Barta's bound for the XXZ model on a 9-site fragment of the face-centred cubic lattice

For 9 spins 1/2, H = Σ (−SᵢˣSⱼˣ − SᵢʸSⱼʸ + SᵢᶻSⱼᶻ) over 10 bonds: 1–2, 1–3, 2–3, 3–5, 4–5, 5–6, 5–7, 7–8, 7–9, 8–9. Bound the lowest energy E with total Sᶻ = 1/2, and the step from E to the lowest energy with Sᶻ = 3/2.

Bounds are rounded outwards (lower ones down, upper ones up) unless marked “about”. Errors and the step's range come from the printed bounds.

Every exchange element is −1/2, though the graph has odd loops, so E ≥ min Hψ/ψ for any ψ > 0 on the 126 configurations with 4 spins down. If a counts antiparallel bonds, ψ = 1 has Hψ/ψ = 2.5 − a. As a is at most 8 and averages 10×2×4×5/(9×8) = 50/9, −5.5 ≤ E ≤ −3.055.

Take ψ = tᵃ with t = 1.28. Exchanging an antiparallel bond's spins adds −½t^(the change in a) to the diagonal energy. The worst configuration at each a:
a | configurations | down spins of the worst | Hψ/ψ
8 | 5 | {1,2,5,8} | −1.5 − ½(1 + 3t⁻¹ + 3t⁻³ + t⁻⁵) ≥ −4.033
7 | 30 | {1,3,5,8} | −1 − ½(t + 2 + 4t⁻¹) ≥ −4.203
6 | 40 | {1,3,5,7} | −0.5 − ½(5t + 1) ≥ −4.200
5 | 22 | {3,4,5,7} | −½(t³ + 4t) ≥ −3.609
4 | 17 | {1,3,4,5} | 0.5 − ½(t³ + 2t + 1) ≥ −2.329
3 | 8 | {3,4,5,6} | 1 − ½(t⁵ + 2t) ≥ −1.998
2 | 4 | {1,2,3,4} | 1.5 − ½(t³ + t) ≥ −0.189
So E ≥ −4.203. Raising t worsens the row a = 6, and lowering it a = 7. Numerically, those values of a hold 35% and 47% of the true state's weight.

For comparison, H is half the sum of the stars of 1, 2, 3 and 4 bonds around every site, with the minima −(1 + 2)/4, −(2 + 2)/4, −(3 + 2)/4 and −(4 + 2)/4, so E ≥ ½(−2×0.75 − 4×1 − 2×1.25 − 1.5) = −4.75.

The eigenvector certifies −3.85865 ≤ E ≤ −3.85864. Barta's and Rayleigh's bounds, each optimized, with parameters counted after symmetry and errors relative to that upper end:
  tᵃ (1 parameter): −4.202 (8.9%) and −3.751 (2.8%)
  a factor per bond and site (7 parameters): −3.911 (1.4%) and −3.8514 (0.19%)
  + pairs at distance 2 (10 parameters): −3.907 (1.3%) and −3.8516 (0.18%)
  + all pairs (10 parameters): −3.907 (1.3%) and −3.8516 (0.18%)
Rayleigh's best t is about 1.482, and at its unrounded value Barta's bound is about −4.7.

With 3 spins down, such functions give [−3.821, −3.78225]. So by them alone the step lies between −3.821 + 3.8516 = 0.0306 and −3.78225 + 3.907 = 0.12475. That sector's eigenvector certifies [−3.78258, −3.78257], and the two eigenvectors narrow the difference to [0.07606, 0.07608].